Quantum bond vibrations in a C₁₄H₁₂ skeleton with one five-membered ring and one seven-membered ring

In a Su–Schrieffer–Heeger model without Coulomb terms, 14 π electrons in all, each of spin ½, move on 14 carbon atoms, bonded along 1–2–3–4–5–6–7–8–9–10–11–5, 8–14–13–12–9. The one-electron matrix h has −t on each of the 15 bonds, and each t is the coordinate of its own untruncated oscillator, with the potential (t − 1)²/κ and the quantum ω. In units of an unstrained bond's hopping, κ = 0.5 and ω = 0.2. Enclose the ground energy E, counted from the free oscillators' zero-point energy.

Bounds are rounded outwards (lower ones down, upper ones up), and both terms of a bond's energy are rounded so as to lower it. The tables' gaps come from the printed numbers.

At t = 1, det(x + h) = (x − 1)(x⁴ + x³ − 3x² − x + 1)(x⁹ − 11x⁷ − 2x⁶ + 40x⁵ + 13x⁴ − 52x³ − 21x² + 14x + 4). The occupied Hückel levels are −2.337, −1.950, −1.509, −1.356, −1.000, −0.540, −0.477, which before rounding give −18.339. A Lewis structure that doubles 1–2, 3–4, 5–11, 6–7, 8–14, 9–10, 12–13, at t = 1.5, gives E ≤ −7·2.5 = −17.5.

At any geometry the electrons' energy is at least −tr|X|, with X = h − μ, and tr|X| ≤ tr(A + XA⁻¹X)/2 for every matrix A > 0. That is quadratic in the t's, so H lies above a set of softened harmonic oscillators. For μ = 0 and a diagonal A, each atom adds −A/2. A bond gains −ct², with c the mean of 1/A on its two atoms, and its ground energy is −c/(1 − κc) + (ω/2)(√(1 − κc) − 1).
A = 2, as in McClelland's bound, gives E ≥ −14·1 − 15(0.6667 + 0.0134) = −24.2015. Better, take A = 1.4 on the one atom with one bond, 1.9 on the ten atoms with two bonds and 2.3 on the three atoms with three bonds:
one bond of type 1–2: c = 165/266, 1 − κc = 367/532, energy −0.8992 − 0.017
six bonds of type 2–2: c = 10/19, 1 − κc = 14/19, energy −0.7143 − 0.0142
seven bonds of type 2–3: c = 210/437, 1 − κc = 332/437, energy −0.6326 − 0.0129
one bond of type 3–3: c = 10/23, 1 − κc = 18/23, energy −0.5556 − 0.0116
So E ≥ −(1·1.4 + 10·1.9 + 3·2.3)/2 − 1·0.9162 − 6·0.7285 − 7·0.6455 − 1·0.5672 = −24.0229.

From above, relaxing the bonds to t = 1 + κp, with p the bond order, moves the levels to −3.01, −2.52, −2.01, −1.81, −1.31, −0.79, −0.65, at an elastic cost of 2.935. From the unrounded levels, that determinant gives E ≤ −21.256, and mixing in states with one phonon and one electron–hole pair gives E ≤ −21.330 (20 ms). The unrounded levels' HOMO–LUMO gap goes from 0.728 to 1.023. The tables give upper minus lower bound relative to the upper bound's gain over Hückel, here 2.991. The choice A = |X|, with μ at the Fermi level, makes the inequality exact at one geometry. At the relaxed one its diagonal is 1.32, 1.82, 1.68, 1.68, 2.00, 1.68, 1.69, 1.98, 1.98, 1.69, 1.68, 1.63, 1.73, 1.63. The first two rows are worked above, and each later bound is a separate certificate with a full matrix A.
A | E ≥ | gap
a number | −24.2015 | 96%
by number of bonds | −24.0229 | 90%
|X| with every t ≈ 1.31 | −21.712 | 13%
|X| at the relaxed geometry | −21.604 | 9.2%
optimized (40 ms) | −21.591 | 8.7%

At the relaxed geometry the comparison potential touches the true one and is convex, so for classical nuclei that geometry is the global minimum (to 10⁻⁶ in energy). The optimized A leaves frequencies of 0.69, 0.70, 0.72, 0.72, 0.73, 0.74, 0.77, 0.78, 0.81, 0.81, 0.84, 0.85, 0.86, 0.87, 0.88 times ω. Against the determinant it loses 0.335, 3.0% of that in the potential's minimum and 97.0% in zero-point energy, while the phonon admixture gains 0.074. Uncertified:
bonds | Hückel p | relaxed t | mean t in the lower bound
1–2 | 0.87 | 1.45 | 1.44
2–3 | 0.49 | 1.21 | 1.22
3–4 | 0.78 | 1.41 | 1.40
4–5 | 0.47 | 1.21 | 1.22
5–6, 5–11 | 0.56 | 1.29 | 1.28
6–7, 10–11 | 0.70 | 1.35 | 1.35
7–8, 9–10 | 0.56 | 1.28 | 1.28
8–9 | 0.41 | 1.19 | 1.20
8–14, 9–12 | 0.60 | 1.30 | 1.29
12–13, 13–14 | 0.65 | 1.33 | 1.32

one change | range of relaxed t | E ≥, relaxed A | E ≥, optimized A | E ≤ | gap
ω = 0.03 | as above | −21.309 | −21.308 | −21.268 | 1.4%
ω = 0.3 | as above | −21.777 | −21.751 | −21.362 | 13%
ω = 0.5 | as above | −22.124 | −22.059 | −21.419 | 21%
ω = 1 | as above | −22.990 | −22.779 | −21.529 | 39%
κ = 0.1 | 1.04 to 1.09 | −18.999 | −18.998 | −18.938 | 10%
κ = 0.2 | 1.08 to 1.18 | −19.655 | −19.651 | −19.536 | 9.6%
κ = 0.3 | 1.12 to 1.27 | −20.307 | −20.301 | −20.134 | 9.3%
κ = 1.2 | 1.41 to 2.13 | unstable | −26.061 | −25.527 | 7.4%
κ = 1.5 | 1.47 to 2.42 | unstable | −27.974 | −27.334 | 7.1%